A wire network of eight cells at flux 1/3 per square

· 1 2 ·
3 4 · ·
5 6 7 8

Equal digits mark the unit squares of one cell, and thin wires follow the cells' outlines. With f = 1/3 flux quanta per square, bound the lowest eigenvalue λ of (−i d/ds − a)², where a is the vector potential along a wire and junctions are Kirchhoff. In a superconductor, λ sets the Little–Parks shift of Tc.

Bounds are rounded outwards (lower ones down, upper ones up). Percentages come from the printed bounds.

From the picture's lower left corner, the junctions are at A(2, 3), B(1, 2), C(2, 2), D(0, 1), E(1, 1), F(2, 1), G(3, 1), H(1, 0), I(2, 0), J(3, 0). A ring of length P whose flux is δ from an integer costs at least (2πδ/P)². Share out each wire's kinetic energy among rings:

cells enclosed | wires | P | flux | level | share | share×level ≥
1 | AB AC BC | 4 | 1/3 | π²/36 | 1/2 | 0.137
2 | AC AC′ | 4 | 1/3 | π²/36 | 1/2 | 0.137
3 | BD BE DE | 4 | 1/3 | π²/36 | 1/2 | 0.137
4 | BC BE CF EF | 4 | 1/3 | π²/36 | 1/2 | 0.137
5 | DE DH EH | 4 | 1/3 | π²/36 | 1/2 | 0.137
6 | EF EH FI HI | 4 | 1/3 | π²/36 | 1/2 | 0.137
7 | FG FI GJ IJ | 4 | 1/3 | π²/36 | 1/2 | 0.137
8 | GJ GJ′ | 4 | 1/3 | π²/36 | 1/2 | 0.137
1, 2, 3, 4, 5, 6, 7, 8 | AB AC′ BD CF DH FG GJ′ HI IJ | 16 | 8/3 | π²/576 | 1/2 | 0.008

No wire's shares may exceed 1 in all, and each wire collects share×level from every ring through it. The phase θ is for later.

wire | cells beside it | ℓ | θ = 2πf∫x dy | share used | cost per probability
AB | 1 | 2 | −2π/3 | 1 | 0.137 + 0.008 = 0.145
AC | 1, 2 | 1 | −4π/3 | 1 | 0.137 + 0.137 = 0.274
AC′ | 2 | 3 | −2π | 1 | 0.137 + 0.008 = 0.145
BC | 1, 4 | 1 | 0 | 1 | 0.137 + 0.137 = 0.274
BD | 3 | 2 | 0 | 1 | 0.137 + 0.008 = 0.145
BE | 3, 4 | 1 | −2π/3 | 1 | 0.137 + 0.137 = 0.274
CF | 4 | 1 | −4π/3 | 1 | 0.137 + 0.008 = 0.145
DE | 3, 5 | 1 | 0 | 1 | 0.137 + 0.137 = 0.274
DH | 5 | 2 | 0 | 1 | 0.137 + 0.008 = 0.145
EF | 4, 6 | 1 | 0 | 1 | 0.137 + 0.137 = 0.274
EH | 5, 6 | 1 | −2π/3 | 1 | 0.137 + 0.137 = 0.274
FG | 7 | 1 | 0 | 1 | 0.137 + 0.008 = 0.145
FI | 6, 7 | 1 | −4π/3 | 1 | 0.137 + 0.137 = 0.274
GJ | 7, 8 | 1 | −2π | 1 | 0.137 + 0.137 = 0.274
GJ′ | 8 | 3 | −8π/3 | 1 | 0.137 + 0.008 = 0.145
HI | 6 | 1 | 0 | 1 | 0.137 + 0.008 = 0.145
IJ | 7 | 1 | 0 | 1 | 0.137 + 0.008 = 0.145

The cheapest wire bounds the whole, so λ ≥ 0.145, set by AB, AC′, BD, CF, DH, FG, GJ′, HI and IJ. From above, London's trial state has constant modulus. If its phase winds (0, 0, 0, 1, 0, 0, 1, 0) times around the cells, its loop currents 2πj obey Kirchhoff's equations, with lengths as resistances and winding − flux as the source:

4j₁ − j₂ − j₄ = −1/3
−j₁ + 4j₂ = −1/3
4j₃ − j₄ − j₅ = −1/3
−j₁ − j₃ + 4j₄ − j₆ = 1 − 1/3
−j₃ + 4j₅ − j₆ = −1/3
−j₄ − j₅ + 4j₆ − j₇ = −1/3
−j₆ + 4j₇ − j₈ = 1 − 1/3
−j₇ + 4j₈ = −1/3

Thus j ≈ (−0.08090, −0.10356, −0.08413, 0.11329, −0.11649, −0.04847, 0.14263, −0.04768), and Σj×(right side) ≈ 0.33102. Times 4π², over the total length 24, this gives λ ≤ 0.5446. The windings (0, 0, 0, 0, 0, 1, 0, 0) give the next-lowest value, 0.5512.

Solving on each wire gives an exact count. The levels below k² number Σ⌊kℓ/π⌋ plus the negative pivots of the Hermitian matrix with diagonal Σ cot kℓ and off-diagonals −Σexp(iθ)/sin kℓ.

Here every kℓ is below π, so only the pivots count.

k | pivots, A to J | count
0.653 | 1.17, 2.24, 1.55, 1.32, 2.34, 2.89, 1.27, 1.51, 1.48, 0.0014 | 0
0.6531 | 1.17, 2.24, 1.55, 1.32, 2.34, 2.89, 1.27, 1.51, 1.48, −0.00056 | 1

The count gives 0.42640 ≤ λ ≤ 0.42654. The rings reach 34% of that upper bound, and London's exceeds it by 28%.

The three methods at this and other fields:

flux f | rings' bound, best shares | λ | London's bound | windings
1/16 | 0.0159 | 0.0275 to 0.0276 | 0.0278 | (0, 0, 0, 0, 0, 0, 0, 0)
1/8 | 0.0627 | 0.107 to 0.108 | 0.111 | (0, 0, 0, 0, 0, 0, 0, 0)
3/16 | 0.113 | 0.216 to 0.217 | 0.250 | (0, 0, 0, 0, 0, 0, 0, 0)
1/4 | 0.190 | 0.301 to 0.302 | 0.397 | (0, 0, 0, 0, 0, 1, 0, 0)
1/3 | 0.145 | 0.42640 to 0.42654 | 0.545 | (0, 0, 0, 1, 0, 0, 1, 0)
3/8 | 0.180 | 0.469 to 0.470 | 0.588 | (0, 0, 0, 1, 0, 0, 1, 0)
1/2 | 0.308 | 0.444 to 0.445 | 0.559 | (0, 1, 0, 1, 1, 0, 1, 0)